A trapped atom with Weyl spin–orbit coupling

A spin-½ particle in three continuum dimensions has H = ½p² + ½r² + σ·p − 0.2σ·L, with Pauli matrices σ and ħ = m = 1. Enclose E, the second level of total angular momentum J = 3/2.

Bounds, including intermediate ones, are rounded outwards (lower ones down, upper ones up). Relative gaps and percentages come from the printed numbers.

The oscillator states (n, ℓ) in this sector have ℓ = 1 or 2, and energy 2n + ℓ + 3/2. On them σ·L = 1 and −3. The term in σ·p joins (n, 1) to (n, 2), with the squared element (n + 5/2), and (n, 2) to (n + 1, 1), with (n + 1). The sector is a chain with energies aᵢ and bonds bᵢ from i to i + 1:
i | n, ℓ | aᵢ | bᵢ²
0 | 0, 1 | 2.3 | 2.5
1 | 0, 2 | 4.1 | 1
2 | 1, 1 | 4.3 | 3.5
3 | 1, 2 | 6.1 | 2
4 | 2, 1 | 6.3 | 4.5
5 | 2, 2 | 8.1 | 3
6 | 3, 1 | 8.3 | 5.5
7 | 3, 2 | 10.1 | 4
8 | 4, 1 | 10.3 | 6.5
9 | 4, 2 | 12.1 | 5
10 | 5, 1 | 12.3 | 7.5
11 | 5, 2 | 14.1 | 6

Cutting the chain gives upper bounds. For lower bounds, Cauchy–Schwarz trades each bond b of the tail for shifts −w and −b²/w of its two sites. If the tail then stays above ε, there are at most as many levels below ε as negative pivots dᵢ = aᵢ − ε − bᵢ²/dᵢ₊₁.

Keep 5 sites, with w alternating between 0.97 and 0.66 from b₄ on. Site 5 becomes 8.1 − 0.66 − 4.5/0.97 ≥ 2.800, and site 6 becomes 8.3 − 0.97 − 3/0.66 ≥ 2.784. Every two sites these rise by 0.97 and 0.48. At ε = 2.773:
  d₄ = 3.527 − 0.97 ≈ 2.557
  d₃ = 3.327 − 2/2.557 ≈ 2.544833
  d₂ = 1.527 − 3.5/2.544833 ≈ 0.151664
  d₁ = 1.327 − 1/0.151664 ≈ −5.2665
  d₀ = −0.473 + 2.5/5.2665 ≈ 0.0017
With one negative pivot, E ≥ 2.773. The plain cut at ε = 2.832 has
  d₄ = 3.468
  d₃ = 3.268 − 2/3.468 ≈ 2.691299
  d₂ = 1.468 − 3.5/2.691299 ≈ 0.167513
  d₁ = 1.268 − 1/0.167513 ≈ −4.7017
  d₀ = −0.532 + 2.5/4.7017 ≈ −0.00028
With two negative pivots, E ≤ 2.832.

Keep 10 sites, with w alternating between 0.57 and 0.7 from b₉ on. Site 10 becomes 12.3 − 0.7 − 5/0.57 ≥ 2.8280701, and site 11 becomes 14.1 − 0.57 − 7.5/0.7 ≥ 2.8157142. Every two sites these rise by 0.25 and 0.57. At ε = 2.7740727:
  d₉ = 9.3259273 − 0.57 ≈ 8.75593
  d₈ = 7.5259273 − 6.5/8.75593 ≈ 6.783573
  d₇ = 7.3259273 − 4/6.783573 ≈ 6.7362675
  d₆ = 5.5259273 − 5.5/6.7362675 ≈ 4.7094514
  d₅ = 5.3259273 − 3/4.7094514 ≈ 4.68891043
  d₄ = 3.5259273 − 4.5/4.68891043 ≈ 2.56621607
  d₃ = 3.3259273 − 2/2.56621607 ≈ 2.546569699
  d₂ = 1.5259273 − 3.5/2.546569699 ≈ 0.151529418
  d₁ = 1.3259273 − 1/0.151529418 ≈ −5.2734513
  d₀ = −0.4740727 + 2.5/5.2734513 ≈ 0.00000013
With one negative pivot, E ≥ 2.7740727. The plain cut at ε = 2.7740738 has
  d₉ = 9.3259262
  d₈ = 7.5259262 − 6.5/9.325926 ≈ 6.8289445
  d₇ = 7.3259262 − 4/6.8289445 ≈ 6.74018414
  d₆ = 5.5259262 − 5.5/6.74018414 ≈ 4.70992475
  d₅ = 5.3259262 − 3/4.70992475 ≈ 4.68897335
  d₄ = 3.5259262 − 4.5/4.68897335 ≈ 2.566227847
  d₃ = 3.3259262 − 2/2.566227847 ≈ 2.546572176
  d₂ = 1.5259262 − 3.5/2.546572176 ≈ 0.151529655
  d₁ = 1.3259262 − 1/0.151529655 ≈ −5.2734421
  d₀ = −0.4740738 + 2.5/5.2734421 ≈ −0.00000014
With two negative pivots, E ≤ 2.7740738.

In exact arithmetic, with gaps relative to the oscillator energy 1:
sites | first w | lower | upper | relative gap | seconds
2 | 1.4 | 2.1 | 5.1 | 3.0 | 0.03
3 | 1.5 | 2.6 | 3.8 | 1.2 | 0.04
4 | 0.79 | 2.76 | 2.98 | 0.22 | 0.04
5 | 0.97 | 2.773 | 2.832 | 0.059 | 0.04
6 | 0.64 | 2.7740 | 2.7831 | 0.0091 | 0.04
8 | 0.61 | 2.77406 | 2.77422 | 1.6e-4 | 0.04
10 | 0.57 | 2.7740727 | 2.7740738 | 1.1e-6 | 0.04
12 | 0.56 | 2.7740727242 | 2.7740727287 | 4.5e-9 | 0.04

The eigenstate's weights on sites 0 to 9 are about 0.1264, 0.0114, 0.4949, 0.2671, 0.0811, 0.0166, 0.0022, 2.7e-4, 2.4e-5 and 2.0e-6 (uncertified). Second-order perturbation theory from site 1 gives 4.1 + 2.5/1.8 − 1/0.2 ≈ 0.489, which is below the best lower bound by 229% of 1.

The lowest level at four values of J:
J | without σ·p | lower | upper
1/2 | 1.5 | 0.65846 | 0.65847
3/2 | 2.3 | 1.25713 | 1.25714
5/2 | 3.1 | 1.91266 | 1.91267
7/2 | 3.9 | 2.60048 | 2.60049
Of these, J = 1/2 is the lowest.